The order of the low levels of HeH₄⁴⁺ (zigzag, R = 2 bohr)

Two electrons move in the continuum around fixed nuclei: H(1), H(2), He, H(3) and H(4) form a planar zigzag with bonds R and angles of 120°, where R = 2. In atomic units Ĥ = h₁ + h₂ + 1/r₁₂, with h = −∇²/2 − 1/r_H(1) − 1/r_H(2) − 2/r_He − 1/r_H(3) − 1/r_H(4). Energies omit the nuclear repulsion, 2·1/2 + 2·2/2 + 1/3.464 + 2·2/3.464 + 2·1/5.292 + 1/6.928 ≈ 4.966. The point group is C2v, with H(1) at (0, −3.46, −0.33), H(2) at (0, −1.73, 0.67) and He at (0, 0, −0.33) and the others placed by symmetry. Levels are numbered 1¹A₁, 2¹A₁, … in each sector. How much of their order can be proved?

Bounds are rounded outwards (lower ones down, upper ones up). Gaps come from the printed numbers.

The states of h below −0.738 are counted by the eigenvalues above 1 of its Birman–Schwinger kernel. Expanding that in 1925 Sturmians, with a bound on the rest, shows that eigenvalue number 34 is at most 0.987, so there are only 33: 14×a₁ + 8×b₂ + 7×b₁ + 4×a₂. Gaussian orbitals |i⟩ approximate those, and 2×b₂ + 3×a₁ + b₁ more allow for correlation. Bounds on their residuals prove h ≥ Σ eᵢ|i⟩⟨i| − 0.738(1 − P), where P projects on all 39. These are the main ones used below, with their radius about the centre of charge, their mean inverse distance from each kind of centre (which shows where they sit) and their e:

orbital | √⟨r²⟩ | ⟨1/r_H(1)⟩ | ⟨1/r_H(2)⟩ | ⟨1/r_He⟩ | e
1a₁ | 0.922 | 0.29 | 0.52 | 1.97 | −3.597
1b₂ | 2.18 | 0.38 | 0.73 | 0.54 | −2.413
2a₁ | 2.29 | 0.38 | 0.71 | 0.64 | −2.299
3a₁ | 2.63 | 0.43 | 0.43 | 0.51 | −1.898
1b₁ | 2.0 | 0.28 | 0.43 | 0.63 | −1.838
2b₂ | 3.4 | 0.62 | 0.42 | 0.37 | −1.722
4a₁ | 2.9 | 0.39 | 0.34 | 0.59 | −1.563
3b₂ | 2.7 | 0.32 | 0.46 | 0.50 | −1.525
1a₂ | 3.0 | 0.31 | 0.40 | 0.39 | −1.426
5a₁ | 3.2 | 0.36 | 0.50 | 0.39 | −1.391
6a₁ | 3.2 | 0.27 | 0.38 | 0.44 | −1.276

Without repulsion a configuration has its bare energy, the sum of its e. A state with an electron outside P is only known to lie above −3.597 − 0.738 = −4.335, a ceiling on every bound from these orbitals. Bazley's projection restores part of the repulsion: by Cauchy–Schwarz, 1/r₁₂ is at least the operator that is (Q r₁₂ Q)⁻¹ on a set Q of configurations and 0 elsewhere, so that replacement lowers every level. Here Q holds all 1521 products, and the true Ĥ in the same space gives upper bounds (54 s). Each gap is relative to the level's distance below the one-electron ion at −3.592.

level | leading configuration (uncertified) | its bare energy | lower | upper | gap
1¹A₁ | (1a₁)² 90% | −3.597 − 3.597 = −7.194 | −6.197 | −6.110 | 3.5%
1³B₂ | 1a₁ 1b₂ 96% | −3.597 − 2.413 = −6.010 | −5.555 | −5.536 | 0.98%
1¹B₂ | 1a₁ 1b₂ 93% | −3.597 − 2.413 = −6.010 | −5.511 | −5.483 | 1.5%
1³A₁ | 1a₁ 2a₁ 95% | −3.597 − 2.299 = −5.896 | −5.459 | −5.439 | 1.1%
2¹A₁ | 1a₁ 2a₁ 77% | −3.597 − 2.299 = −5.896 | −5.373 | −5.324 | 2.8%
2³A₁ | 1a₁ 3a₁ 90% | −3.597 − 1.898 = −5.495 | −5.076 | −5.058 | 1.2%
3¹A₁ | 1a₁ 3a₁ 80% | −3.597 − 1.898 = −5.495 | −5.037 | −5.005 | 2.3%
2³B₂ | 1a₁ 2b₂ 96% | −3.597 − 1.722 = −5.319 | −4.983 | −4.960 | 1.7%
2¹B₂ | 1a₁ 2b₂ 90% | −3.597 − 1.722 = −5.319 | −4.966 | −4.935 | 2.3%
1³B₁ | 1a₁ 1b₁ 94% | −3.597 − 1.838 = −5.435 | −4.941 | −4.924 | 1.3%
1¹B₁ | 1a₁ 1b₁ 88% | −3.597 − 1.838 = −5.435 | −4.894 | −4.866 | 2.2%
3³A₁ | 1a₁ 4a₁ 92% | −3.597 − 1.563 = −5.160 | −4.748 | −4.730 | 1.6%
3³B₂ | 1a₁ 3b₂ 92% | −3.597 − 1.525 = −5.122 | −4.713 | −4.693 | 1.8%
4¹A₁ | 1a₁ 4a₁ 73% | −3.597 − 1.563 = −5.160 | −4.693 | −4.653 | 3.8%
3¹B₂ | 1a₁ 3b₂ 85% | −3.597 − 1.525 = −5.122 | −4.689 | −4.659 | 2.8%
1³A₂ | 1a₁ 1a₂ 95% | −3.597 − 1.426 = −5.023 | −4.671 | −4.651 | 1.9%
1¹A₂ | 1a₁ 1a₂ 94% | −3.597 − 1.426 = −5.023 | −4.669 | −4.648 | 2.0%
4³A₁ | 1a₁ 5a₁ 87% | −3.597 − 1.391 = −4.988 | −4.640 | −4.613 | 2.6%
5¹A₁ | 1a₁ 5a₁ 73% | −3.597 − 1.391 = −4.988 | −4.638 | −4.605 | 3.3%
5³A₁ | 1a₁ 6a₁ 74% | −3.597 − 1.276 = −4.873 | −4.523 | −4.503 | 2.2%

The same calculation puts every other level at −4.499 or above, so exactly 10·1 + 10·3 = 40 states lie lower, counting each level's spin and spatial degeneracy. The proved order is 1¹A₁ < 1³B₂ < 1¹B₂ < 1³A₁ < 2¹A₁ < 2³A₁ < 3¹A₁ < {2³B₂, 2¹B₂, 1³B₁} < 1¹B₁ < 3³A₁ < {3³B₂, 4¹A₁, 3¹B₂, 1³A₂, 1¹A₂} < {4³A₁, 5¹A₁} < 5³A₁, with chains of overlapping enclosures in braces. Within braces, 2³B₂ lies below 1³B₁; 3³B₂ lies below 3¹B₂, 1³A₂ and 1¹A₂. Repulsion puts 2¹B₂ below 1¹B₁, although 1a₁ 2b₂ starts 0.116 above 1a₁ 1b₁.

Separate Temple–Lehmann bounds with correlated Gaussians narrow 1¹A₁ to [−6.1199233, −6.1198908], 1³B₂ to [−5.5379815, −5.5378825], 1¹B₂ to [−5.486736, −5.486623], 2¹A₁ to [−5.3335, −5.3303] and 3¹A₁ to [−5.0173, −5.0101].

Where one configuration makes up at least half of both a triplet and a singlet of the same symmetry, the best of these enclosures test Hund's rule. The means are those of the pure configuration in each spin:

configuration | levels | ⟨r₁₂⟩ | ⟨1/r₁₂⟩ | singlet − triplet | lower level
1a₁ 1b₂ | 1³B₂, 1¹B₂ | 2.35, 2.15 | 0.491, 0.580 | [0.0511465, 0.0513585] | triplet
1a₁ 2a₁ | 1³A₁, 2¹A₁ | 2.41, 2.29 | 0.473, 0.612 | [0.1055, 0.1287] | triplet
1a₁ 3a₁ | 2³A₁, 3¹A₁ | 2.62, 2.50 | 0.460, 0.532 | [0.0407, 0.0659] | triplet
1a₁ 2b₂ | 2³B₂, 2¹B₂ | 3.32, 3.29 | 0.353, 0.384 | [−0.006, 0.048] | undecided
1a₁ 1b₁ | 1³B₁, 1¹B₁ | 2.16, 1.97 | 0.546, 0.656 | [0.030, 0.075] | triplet
1a₁ 4a₁ | 3³A₁, 4¹A₁ | 2.76, 2.70 | 0.438, 0.539 | [0.037, 0.095] | triplet
1a₁ 3b₂ | 3³B₂, 3¹B₂ | 2.64, 2.58 | 0.455, 0.511 | [0.004, 0.054] | triplet
1a₁ 1a₂ | 1³A₂, 1¹A₂ | 2.94, 2.94 | 0.388, 0.397 | [−0.018, 0.023] | undecided
1a₁ 5a₁ | 4³A₁, 5¹A₁ | 3.12, 3.10 | 0.384, 0.401 | [−0.025, 0.035] | undecided